Inner projections for two electrons on a 4-sphere

Two electrons on the surface of a 4-sphere in ℝ⁵ have H = −½(∇₁² + ∇₂²) + V, with V = 30/r along the chord r, for unit radius. For a radius of 30 bohr the energy is E/900 hartree. E is the lowest level of symmetry ¹Fᵉ, whose states are functions of r times (ζ₁z₂ − ζ₂z₁)(ζ₁² − ζ₂²), with ζ = x + iy.

Bounds are rounded outwards (lower ones down, upper ones up). Gaps come from the printed numbers.

Write the state as f(r) times the free state with orbital momenta 1 and 3. On f, H = 11 + K + V, and means ⟨…⟩ have the weight r⁷(4 − r²)³ on [0, 2]. Here Krᵏ = ¼k(k + 14) rᵏ − k(k + 6) rᵏ⁻², so Kr = −7/r + (15/4)r and Kr² = −16 + 8r². Its levels are 0, 8, 18, 30, 44, … ⟨Krᵏ⟩ = 0 and ⟨r⟩ = 1792/1287 give ⟨r⁻¹⟩ = 320/429, ⟨r²⟩ = 2, ⟨r³⟩ = 7168/2431, ⟨r⁴⟩ = 40/9 and ⟨r⁵⟩ = 28672/4199.

Schwarz's inequality gives V ≥ |g⟩⟨g|/⟨g²/V⟩ for any g. Choosing g = (K − ε)f makes this weaker repulsion solvable: it lifts as many of K's levels above ε as the quadratic form G = ⟨fg⟩ + ⟨g²/V⟩ has negative directions. Try f = 1 + (30/7)r, with Kf = −30/r + (225/14)r and 1/V = r/30:
⟨f²⟩ = ⟨1 + (60/7)r + (900/49)r²⟩ = 1 + 5120/429 + 1800/49 = 1044101/21021
⟨f Kf⟩ = ⟨−30/r − 900/7 + (225/14)r + (3375/49)r²⟩ = −3200/143 − 900/7 + 3200/143 + 6750/49 = 450/49
⟨rf²⟩ = ⟨r + (60/7)r² + (900/49)r³⟩ = 1792/1287 + 120/7 + 921600/17017 = 11133128/153153
⟨rf Kf⟩ = ⟨−30 − (900/7)r + (225/14)r² + (3375/49)r³⟩ = −30 − 25600/143 + 225/7 + 3456000/17017 = 446065/17017
⟨r(Kf)²⟩ = ⟨900/r − (6750/7)r + (50625/196)r³⟩ = 96000/143 − 192000/143 + 12960000/17017 = 1536000/17017.
So G ≈ 12.192 − 51.417ε + 2.4231ε², negative from 0.240 to 20.980. K's next level is 8, so this proves only E − 11 ≥ 8. This f has the exact cusp, so (K + V)f = 900/7 + (225/14)r, with mean 21.25929 and variance 7.11. Temple's bound would need a mean below the free level 8.

At ε = 20.652, three levels must be lifted:
f = 1 − 0.3774r − 0.1934r²
g = 2.6418/r − 17.5576 + 6.3788148r + 2.4468968r²
⟨fg⟩ ≈ −0.7807
⟨g²/V⟩ ≈ 0.4238;
f = 1 − 1.535r + 0.5662r²
g = 10.745/r − 29.7112 + 25.94457r − 7.1635624r²
⟨fg⟩ ≈ −0.003624
⟨g²/V⟩ ≈ 0.002159;
f = 1 − 1.665r + 0.8806r²
g = 11.655/r − 34.7416 + 28.14183r − 11.1413512r²
⟨fg⟩ ≈ −4.455030
⟨g²/V⟩ ≈ 4.454824.
G ≈ [[−0.3569, −0.000111, 0.000190], [−0.000111, −0.001465, −2.78×10⁻⁶], [0.000190, −2.78×10⁻⁶, −0.000206]] is negative definite, so E − 11 ≥ 20.652. Bazley's projection on 1, 2, 4, 8 and 16 of K's eigenfunctions gives 8.000, 18.000, 20.65766261, 20.65766292 and 20.657663041.

Building f from the first n of 1, r, r², …, with Rayleigh–Ritz in the same, encloses E − 11. Gaps are relative to V's shift of this level, about 20.7.
n | lower | upper | gap | time
2 | 17.99 | 20.78 | 13% | 10 ms
3 | 20.6529 | 20.6607 | 0.038% | 10 ms
4 | 20.657651 | 20.657679 | 0.00014% | 20 ms
6 | 20.65766304558 | 20.65766304560 | 9.7×10⁻¹¹% | 20 ms
So 31.65766304558 ≤ E ≤ 31.65766304560.